Stability against breakup of t d p π⁻ μ⁻

Five point charges move in continuous three-dimensional space, with H = Σ pᵢ²/2mᵢ + Σᵢ<ⱼ qᵢqⱼ/rᵢⱼ and ħ = 1. Particles 1 to 5 are t, d, p, π⁻, μ⁻, with charges +1, +1, +1, −1, −1 and masses 26.58, 17.75, 8.88, 1.321, 1 in muon masses, so that energies are in muonic hartree. Only Coulomb forces act, and nothing decays. E is the bottom of the spectrum, at zero total momentum. Labels such as 14 name groups of particles. Is there a bound state, and by how much?

All bounds are rounded outwards (lower ones down, upper ones up). Percentages come from the printed numbers and, except the first trial function's, are rounded down.

By the HVZ theorem the continuum starts at the lowest breakup into two fragments. A trial energy proves binding only against lower bounds on those. A fragment with no attraction counts as 0, and a pair with attraction −g/r and ν = 1/mᵢ + 1/mⱼ has −g²/(2ν). Triples are bounded below by a verified local energy (Barta) or by their pairs, and quadruples by a splitting into triples or by H₂'s clamped-nuclei curve. Upper bounds come from Gaussians or from their own breakups. Rounded outwards:
14 (t π⁻): g = 1, ν = 1/26.58 + 1/1.321, energy [−0.62923, −0.62922]
15 (t μ⁻): g = 1, ν = 1/26.58 + 1, energy [−0.48188, −0.48187]
24 (d π⁻): g = 1, ν = 1/17.75 + 1/1.321, energy [−0.61475, −0.61474]
25 (d μ⁻): g = 1, ν = 1/17.75 + 1, energy [−0.47334, −0.47333]
34 (p π⁻): g = 1, ν = 1/8.88 + 1/1.321, energy [−0.57497, −0.57496]
35 (p μ⁻): g = 1, ν = 1/8.88 + 1, energy [−0.44940, −0.44939]
124 (t d π⁻): [−0.69787, −0.69627], at least 10% below its pair 14
125 (t d μ⁻): [−0.53992, −0.53857], at least 11% below its pair 15
134 (t p π⁻): [−0.67049, −0.66836], at least 6.2% below its pair 14
135 (t p μ⁻): [−0.52130, −0.51986], at least 7.8% below its pair 15
145 (t π⁻ μ⁻): [−0.63243, −0.62922], not shown to be below its pair 14
234 (d p π⁻): [−0.65855, −0.65654], at least 6.7% below its pair 24
235 (d p μ⁻): [−0.51419, −0.51269], at least 8.3% below its pair 25
245 (d π⁻ μ⁻): [−0.61582, −0.61474], not shown to be below its pair 24
345 (p π⁻ μ⁻): [−0.57663, −0.57496], not shown to be below its pair 34
1234 (t d p π⁻): [−1.05986, −0.69627]
1235 (t d p μ⁻): [−0.83810, −0.53857]
1245 (t d π⁻ μ⁻): [−1.41180, −1.20436]
1345 (t p π⁻ μ⁻): [−1.36637, −1.15585]
2345 (d p π⁻ μ⁻): [−1.34413, −1.13904]

The breakups are:
fragments | their charges | energy
1245 + 3 | 0, +1 | [−1.41180, −1.20436]
1345 + 2 | 0, +1 | [−1.36637, −1.15585]
124 + 35 | +1, 0 | [−1.14727, −1.14566]
235 + 14 | +1, 0 | [−1.14342, −1.14191]
134 + 25 | +1, 0 | [−1.14383, −1.14169]
2345 + 1 | 0, +1 | [−1.34413, −1.13904]
234 + 15 | +1, 0 | [−1.14043, −1.13841]
135 + 24 | +1, 0 | [−1.13605, −1.13460]
125 + 34 | +1, 0 | [−1.11489, −1.11353]
1234 + 5 | +2, −1 | [−1.05986, −0.69627]
145 + 23 | −1, +2 | [−0.63243, −0.62922]
245 + 13 | −1, +2 | [−0.61582, −0.61474]
345 + 12 | −1, +2 | [−0.57663, −0.57496]
1235 + 4 | +2, −1 | [−0.83810, −0.53857]
123 + 45 | +3, −2 | 0
The threshold is in [−1.41180, −1.20436].

A first trial function is exp(−Σ aᵢⱼrᵢⱼ²), with a₁₄ = 0.45, a₁₅ = 0.0018, a₂₄ = 0.0029, a₂₅ = 0.25, a₃₄ = 0.0025, a₃₅ = 0.0015 and the rest zero. Its kinetic energy is (3/2)Σaν ≈ (3/2)(0.45 × 0.7946 + 0.0018 × 1.038 + 0.0029 × 0.8133 + 0.25 × 1.056 + 0.0025 × 0.8696 + 0.0015 × 1.113) ≈ 0.944. Each ⟨1/r⟩ is √(8/(πΩ)), where Ω is the pair's resistance in a network of conductances aᵢⱼ: Ω₁₂ = 179.4, Ω₁₃ = 276.8, Ω₁₄ = 2.216, Ω₁₅ = 179.5, Ω₂₃ = 321.2, Ω₂₄ = 178.5, Ω₂₅ = 3.978, Ω₃₄ = 275.1, Ω₃₅ = 319.8, Ω₄₅ = 178.7. The potential energy is 0.1191 + 0.09592 − 1.072 − 0.1191 + 0.08904 − 0.1194 − 0.8001 − 0.09621 − 0.08923 + 0.1194 ≈ −1.873. The total, about −0.929, is 34% short of −1.41180.

Sums of such Gaussians, with every aᵢⱼ locally optimized as a random search adds terms, under a growing cap on their widths, give in ball arithmetic the upper bounds U. Margins are relative, and rounded down.
Gaussians | U | margin below −1.41180 | below −1.20436 (no proof) | seconds
1 | −0.927 | −34.4% | −23.1% | 0.09
4 | −1.072 | −24.1% | −11.0% | 0.4
12 | −1.168 | −17.3% | −3.02% | 1.1
35 | −1.20004 | −15.0% | −0.359% | 2.3
100 | −1.27138 | −9.95% | 5.56% | 5.7
300 | −1.27931 | −9.39% | 6.22% | 26
With one Gaussian, this search didn't improve on the function above.

The best U is 0.075 below the fragments' own upper bound, but two upper bounds prove nothing. Binding stays unproved until 1245 + 3, 1345 + 2 and 2345 + 1 can be shown to lie above −1.27931. A separate splitting of H into triples gives E ≥ −2.1809, so the binding energy is at most 0.977.

In the last trial state (⟨1/r⟩ is rounded so as to raise the energy, and ⟨r⟩ is uncertified):
pairs | qᵢqⱼ | ⟨1/r⟩ | ⟨r⟩ | ⟨r⟩ of the pair alone
12 | +1 | 0.56150 | 2.02 | –
13 | +1 | 0.48606 | 2.39 | –
14 | −1 | 0.91011 | 1.66 | 1.19
15 | −1 | 0.75564 | 1.92 | 1.56
23 | +1 | 0.46598 | 2.50 | –
24 | −1 | 0.85900 | 1.76 | 1.22
25 | −1 | 0.73630 | 1.97 | 1.58
34 | −1 | 0.69947 | 2.13 | 1.30
35 | −1 | 0.66447 | 2.18 | 1.67
45 | +1 | 0.55285 | 2.31 | –